Weighted clusters for the spin-1/2 ring-exchange model on a bond-depleted dice lattice, J = (1, 1, 1, 1), K = −0.2

Spins 1/2 sit on an infinite dice lattice with 2/9 of its bonds removed. Its 2D cell has nine sites (A1, A2, B1, B2, C1 to C4, D), and C2(1,−1) is C2 shifted by (1,−1) cells. Each cell's 14 bonds form four symmetry classes:
class 1, J₁ = 1: A1–B1, A1–B2, A2–B1, A2–B2 (making squares)
class 2, J₂ = 1: A1–C2(1,−1), A1–C3(0,−1), A2–C1(−1,1), A2–C4(0,1) (making three-site paths)
class 3, J₃ = 1: A1–C1, A1–C4, A2–C2, A2–C3 (making three-site paths)
class 4, J₄ = 1: B1–D(1,0), B2–D (making three-site paths)
H = Σ J Sᵢ·Sⱼ + K Σ R counts each bond once, with K = −0.2 and ħ = 1. Each cell has a term R on the rings A1–C1–A2(1,−1)–C2(1,−1) and A1–C3(0,−1)–A2(0,−1)–C4. It is the cyclic permutation of the four spins plus its inverse. Bound the ground-state energy per site, e.

Bounds are rounded outwards (lower ones down, upper ones up). Unless stated otherwise, gaps and percentages come from the printed numbers.

Let c₁, c₂, c₃, c₄ be the means of ⟨S·S⟩ over each class and r that of ⟨R⟩ over the rings. Then e = (4/9)c₁ + (4/9)c₂ + (4/9)c₃ + (2/9)c₄ − (2/45)r. One bond has S·S = −3/4, 1/4 at total spin 0, 1, with levels −0.75, 0.25. R lies between −2 and 2. Term by term, e ≥ −(14/9) × 0.75 − (2/9) × 0.4 > −1.2556.

Any state bounds e from above. These repeat a unit along the given cell vectors, perhaps with commuting or disjoint gates on top, so that interval arithmetic can evaluate them on the infinite lattice.
optimized unit | repeated by | e ≤
nine unentangled spins | (1,0) (0,1) | −0.3888
one 16-site and one 11-site cluster | (1,2) (1,−1) | −0.5080
one 16-site and one 11-site cluster joined by four 4-site gates | (1,1) (1,−2) | −0.5366

For Anderson's cluster bound, spread one cell's total couplings, 4 for c₁, 4 for c₂, 4 for c₃, 2 for c₄ and −0.4 for r, over the matching terms in a cluster, to make an operator W. Averaged over its symmetry copies, ⟨W⟩ = 9e in the ground state, so e ≥ λ/9 for its lowest eigenvalue λ. The weights can be tuned, and other terms added with weights that cancel over equivalent places, since neither changes that average. These are four of 34 clusters tried with tuned weights, each the best trade-off of bound and simplicity in its size range, except IV, picked as a weaker contrast:
I, a class-2 bond with its six neighbours and one further site: A1, C2(1,−1), C1, A2(1,−1), C3(0,−1), C4, B1, B2, D
II, a class-1 bond with its seven neighbours and two further sites: A1, B1, B2, A2, C1, C4, D(1,0), C2(1,−1), C3(0,−1), A2(1,−1), B2(1,0)
III, a class-1 bond with its seven neighbours and four further sites: A1, B1, B2, A2, C1, C4, D(1,0), C2(1,−1), C3(0,−1), A2(1,−1), A2(0,−1), D, B2(1,0)
IV, A1 with its six neighbours and six further sites: A1, C1, C4, B1, B2, C3(0,−1), C2(1,−1), A2(0,−1), A2(1,−1), D, D(1,0), C1(−1,0), C4(1,0)

The table has certified lower bounds on e, with the number of free weights in brackets. The gap is from a row's best bound to the best trial state's energy, relative to 0.5255, that state's depth below the infinite-temperature energy −1/90.
cluster | sites | bonds by class | equal weights | tuned weights | added pair terms | added four-site terms | gap | seconds
I | 9 | 2+3+3+1 | −0.6557 | −0.5908 (5) | −0.5812 (11) | −0.5782 (59) | 7.9% | 0.9
II | 11 | 4+3+3+2 | −0.6620 | −0.5613 (8) | −0.5549 (19) | not run | 3.5% | 0.5
III | 13 | 4+4+4+3 | −0.6654 | −0.5541 (12) | −0.5498 (38) | not run | 2.5% | 10
IV | 13 | 2+6+4+2 | −0.6290 | −0.5753 (3) | −0.5722 (7) | not run | 6.8% | 2
On III, tuned weights close 86% of the gap from −0.6654 and added pair terms 3.3%. The 11 sites of II beat the 13 of IV by 0.0173.

Number the sites of III from 1 to 13. Each row's terms share its weight evenly.
for | terms | equal weight | mean in a ground state of that W | tuned weight
c₁ | 1–2 | 1 | −0.200 | 2.228
c₁ | 1–3 | 1 | −0.200 | 1.768
c₁ | 2–4 | 1 | −0.546 | 0.037
c₁ | 3–4 | 1 | −0.371 | −0.033
c₂ | 1–8 | 1 | −0.325 | 2.096
c₂ | 1–9 | 1 | −0.325 | 2.097
c₂ | 5–10 | 1 | −0.498 | −0.098
c₂ | 6–11 | 1 | −0.498 | −0.095
c₃ | 1–5 | 1 | −0.325 | 2.096
c₃ | 1–6 | 1 | −0.325 | 2.096
c₃ | 8–10 | 1 | −0.498 | −0.094
c₃ | 9–11 | 1 | −0.498 | −0.098
c₄ | 2–7 | 2/3 | −0.229 | 1.113
c₄ | 3–12 | 2/3 | −0.552 | 0.221
c₄ | 7–13 | 2/3 | −0.682 | 0.666
r | 1–5–10–8 | −0.2 | 1.013 | −0.2
r | 1–9–11–6 | −0.2 | 1.013 | −0.2
Equal weights let c₁ be −0.546 on 2–4 but −0.200 on the equivalent 1–3. Tuning gives these two terms the weights 0.037 and 1.8, and both means become −0.278 in a mixture of the tuned W's lowest states. For total Sᶻ = 1/2, 3/2, 5/2, 7/2, 9/2, W's lowest levels are −4.9865, −4.9865, −4.9863, −4.9266, −4.7891, and no other sector goes below the least of them. With these rounded weights, interval Cholesky factorization proves W ≥ −4.9866, so e ≥ −0.5541.

That optimum still tells apart operators that the lattice makes equivalent. Added terms equalize the sets (a), (b) and (c) in turn, each the best of up to four tried, using three of the 26 further free weights.
set | added terms | mean just before its turn | weight
(a) | S·S on 7–8 | −0.174 | 0.14
(a) | S·S on 9–12 | −0.288 | −0.14
(b) | S·S on 1–13 | −0.158 | 0.128
(b) | S·S on 4–13 | −0.300 | −0.128
(c) | S·S on 5–7 | −0.179 | 0.137
(c) | S·S on 6–12 | −0.292 | −0.137
The 17 earlier weights are now 2.054, 1.822, 0.128, −0.004, 2.072, 2.118, −0.102, −0.088, 2.092, 2.098, −0.104, −0.086, 1.088, 0.221, 0.691, −0.216, −0.184. With this rounding, W ≥ −4.9587, so e ≥ −0.5510, a gain of 0.0031. With unrounded weights, the three steps bring 41%, 31% and 28% of the gain. The table's −0.5498 comes from a separate certificate, with all 38 free weights tuned to seven decimals.

The best lower bound is the table's entry for III with added pair terms, whose certificate isn't printed. So −0.5498 ≤ e ≤ −0.5366, which is 0.1478 to 0.1610 below the unentangled state's −0.3888. Diagonalizing 18 sites with periods (1,0) (1,−2) gives an uncertified −0.5483.
uncertified mean | optimum of cluster III | best trial state | difference × coefficient in e
c₁ | −0.2756 | −0.2430 | 0.0145
c₂ | −0.3418 | −0.3416 | 0.0001
c₃ | −0.3418 | −0.3416 | 0.0001
c₄ | −0.4596 | −0.4559 | 0.0008
r | 0.4798 | 0.5329 | −0.0024
The last column adds up to 0.0131, which differs from cluster III's gap of 0.0132 owing to rounding.

Retuning cluster III, without added terms, at other values of K gives these bounds, beside some of its uncertified means:
K | e ≥ | r
−0.8 | −0.6625 | 1.07
−0.6 | −0.6181 | 0.92
−0.4 | −0.5812 | 0.73
0 | −0.5393 | 0.18
0.2 | −0.5382 | −0.14
0.6 | −0.5932 | −1.04
Used as a trial state at another K, the original ground state has energy e + ((2/9)r)(K + 0.2), which can't be below that row's bound. Since e ≤ −0.5366, K = 0.2 gives r ≥ (−0.5382 + 0.5366)/(4/45) ≥ −0.018 and K = −0.6 gives r ≤ (−0.6181 + 0.5366)/(−4/45) ≤ 0.917.